TM gap above band 4 of a rectangular photonic crystal of round rods, with plane group pg

Light in the plane of an infinite crystal obeys −∇²E = (2πν)² εE, for the field perpendicular to the plane, where ν is 1 over the vacuum wavelength. The cell is spanned by perpendicular vectors of lengths 1 and 0.8. With centres in fractional coordinates, ε = 16 in discs of radius 0.06 centred at (0, 0) and (0, 1/2); ε = 16 in discs of radius 0.05 centred at (0.35, 0.15) and (0.65, 0.65); and ε = 1 elsewhere. Bound max ν₄(k) and min ν₅(k) over the Brillouin zone.

Bounds, including that on |k|, are rounded outwards (lower ones down, upper ones up). So are the percentages that bound gap/midgap, which come from the printed bounds on ν.

Wave vectors are listed in the reciprocal basis, so exp(2πi G·r) is periodic for integers G = (h, j), and |G|² = h² + 1.5625j². The discs fill f = 2×π×0.06²/0.8 ≈ 0.02827 and 2×π×0.05²/0.8 ≈ 0.01963 of the cell. So ε has mean 1.719 and Fourier coefficients 15 × Σ f F S, where F = 2J₁(x)/x at x = 2π|G| × radius, and S is the mean of exp(−2πi G·r) over the centres. These are the first few, with each entry calculated from unrounded values:

G | G² | x | F | S | coefficient
(1, 0) | 1 | 0.38, 0.31 | 0.982, 0.988 | 1, −0.588 | 0.246
(0, 1) | 1.5625 | 0.47, 0.39 | 0.972, 0.981 | 0, 0 | 0
(1, 1) | 2.5625 | 0.60, 0.50 | 0.955, 0.969 | 0, −0.655 − 0.476i | −0.187 − 0.136i
(2, 0) | 4 | 0.75, 0.63 | 0.931, 0.951 | 1, −0.309 | 0.308
(2, 1) | 5.5625 | 0.89, 0.74 | 0.904, 0.933 | 0, 0.769 + 0.559i | 0.211 + 0.154i
(0, 2) | 6.25 | 0.94, 0.79 | 0.893, 0.925 | 1, −0.309 − 0.951i | 0.295 − 0.259i
(1, 2) | 7.25 | 1.02, 0.85 | 0.877, 0.913 | 1, 0.182 + 0.559i | 0.421 + 0.150i

Write [g] for a function's matrix in the kept plane waves. Ritz's method, with [ε], gives upper bounds. By Cauchy–Schwarz, multiplication by a positive g is at least the operator that is [1/g]⁻¹ on those waves and 0 on the rest. Apply that to g = c − ε, with a constant c > 16. The omitted waves then decouple and see ε = c. So replacing [ε] by c − [1/g]⁻¹ gives lower bounds, so long as each omitted wave has |k + G|² ≥ cν².

Symmetry and time reversal leave 1/4 of the zone, a quadrilateral with corners Γ = (0, 0), X = (1/2, 0), Y = (0, 1/2) and S = (1/2, 1/2). There |k| ≤ 0.801, so c = (least omitted |G| − 0.801)²/1.15², rounded down, serves up to ν = 1.15. Where a coarse search puts the edges:

waves | next G² | c | ν₄ at X | ν₅ at (0, 3/8) | time
15 | 6.25 | 2.18 | ≤ 0.844, no lower bound | ≤ 1.044, no lower bound | 3 ms
47 | 18.0625 | 8.99 | ≤ 0.773, no lower bound | ≤ 1.030, no lower bound | 5 ms
133 | 55.0625 | 33.1 | [0.704, 0.745] | [1.005, 1.020] | 59 ms
353 | 140.5625 | 92.4 | [0.7333, 0.7398] | [1.0149, 1.0169] | 0.8 s

With 353 waves, the symmetry points and corners have:

k | vacuum ν² | ν₄ | ν₅
Γ | 0, 1 (×2), 25/16 (×2) | [0.692, 0.698] | [1.071, 1.074]
X | 1/4 (×2), 29/16 (×4) | [0.733, 0.740] | [1.057, 1.062]
Y | 0.39 (×2), 1.39 (×4) | [0.680, 0.686] | [1.020, 1.023]
S | 0.64 (×4), 2.64 (×4) | [0.606, 0.612] | [1.033, 1.037]

The quadratic form is convex in k. So on a triangle, the top Ritz value in the centre's four lowest states is greatest at a corner, and bounds ν₄ from above. Five triangles give ν₄ ≤ 0.7682, as the worst cell keeps the better bound that the same test gave on a larger cell, from which it was cut:

corners | its ν there | bound kept from a larger cell
Γ, Y, (1/4, 1/4) | 0.7363, 0.7320, 0.7279 | –
Γ, X, (1/4, 1/4) | 0.7256, 0.7689, 0.7291 | 0.7682 on Γ, X, S
(1/4, 1/4), Y, S | 0.7337, 0.7419, 0.6438 | –
(1/4, 1/4), X, (1/2, 1/4) | 0.7225, 0.7620, 0.7192 | –
(1/4, 1/4), (1/2, 1/4), S | 0.7367, 0.7179, 0.6365 | –

For ν₅, take the lower-bound form, replace it by its tangent in k at the centre, and add a large penalty, of rank four, on its own four lowest states there. The least eigenvalue is then at most ν₅², and concave in k, so it's least at a corner. Five triangles give ν₅ ≥ 0.9563:

corners | its ν there
Γ, (0, 1/4), (1/4, 1/4) | 1.0432, 1.0167, 1.0166
Γ, X, (1/4, 1/4) | 1.0193, 1.0287, 1.0152
(0, 1/4), Y, (1/4, 1/4) | 1.0157, 0.9795, 1.0094
(1/4, 1/4), Y, S | 1.0140, 0.9630, 0.9847
(1/4, 1/4), X, S | 1.0263, 1.0149, 0.9563

Now bisect the worst cell repeatedly, each half keeping its parent's bound if that is better.

triangles | max ν₄ ≤ | min ν₅ ≥ | gap/midgap ≥ | time
2 + 2 | 0.7908 | 0.8782 | 10.4% | 0.5 s
5 + 5 | 0.7682 | 0.9563 | 21.8% | 1.9 s
20 + 20 | 0.7402 | 1.0103 | 30.8% | 7.4 s
80 + 80 | 0.7398 | 1.0143 | 31.2% | 31 s

So 0.7398 < ν < 1.0143 has no TM mode. Conversely ν₄ ≥ 0.7333 at X and ν₅ ≤ 1.0164 at (0, 13/32), which encloses both edges and limits the ratio to 32.4%. Before rounding, the cutoff's uncertainty in those two levels makes up nearly all of the enclosures' combined width. Those two Ritz states hold 84% and 16% of their electric energy where ε = 16.

TE modes fill this gap: band 2 runs from below 0.487 at X to above 0.911 at Γ and band 3 runs from below 0.778 at S to above 1.149 at X.

With 147 waves and other sizes:

radius | max ν₄ | min ν₅
0.045, 0.035 | [0.804, 0.921] | [1.030, 1.054]
0.055, 0.045 | [0.721, 0.794] | [1.007, 1.042]
0.065, 0.055 | [0.653, 0.702] | [0.977, 1.011]
0.075, 0.065 | [0.596, 0.633] | [0.935, 0.977]

Raising ε anywhere lowers every frequency, so 0.921 < ν < 0.935 stays free of TM modes even if each radius errs independently by up to 0.015.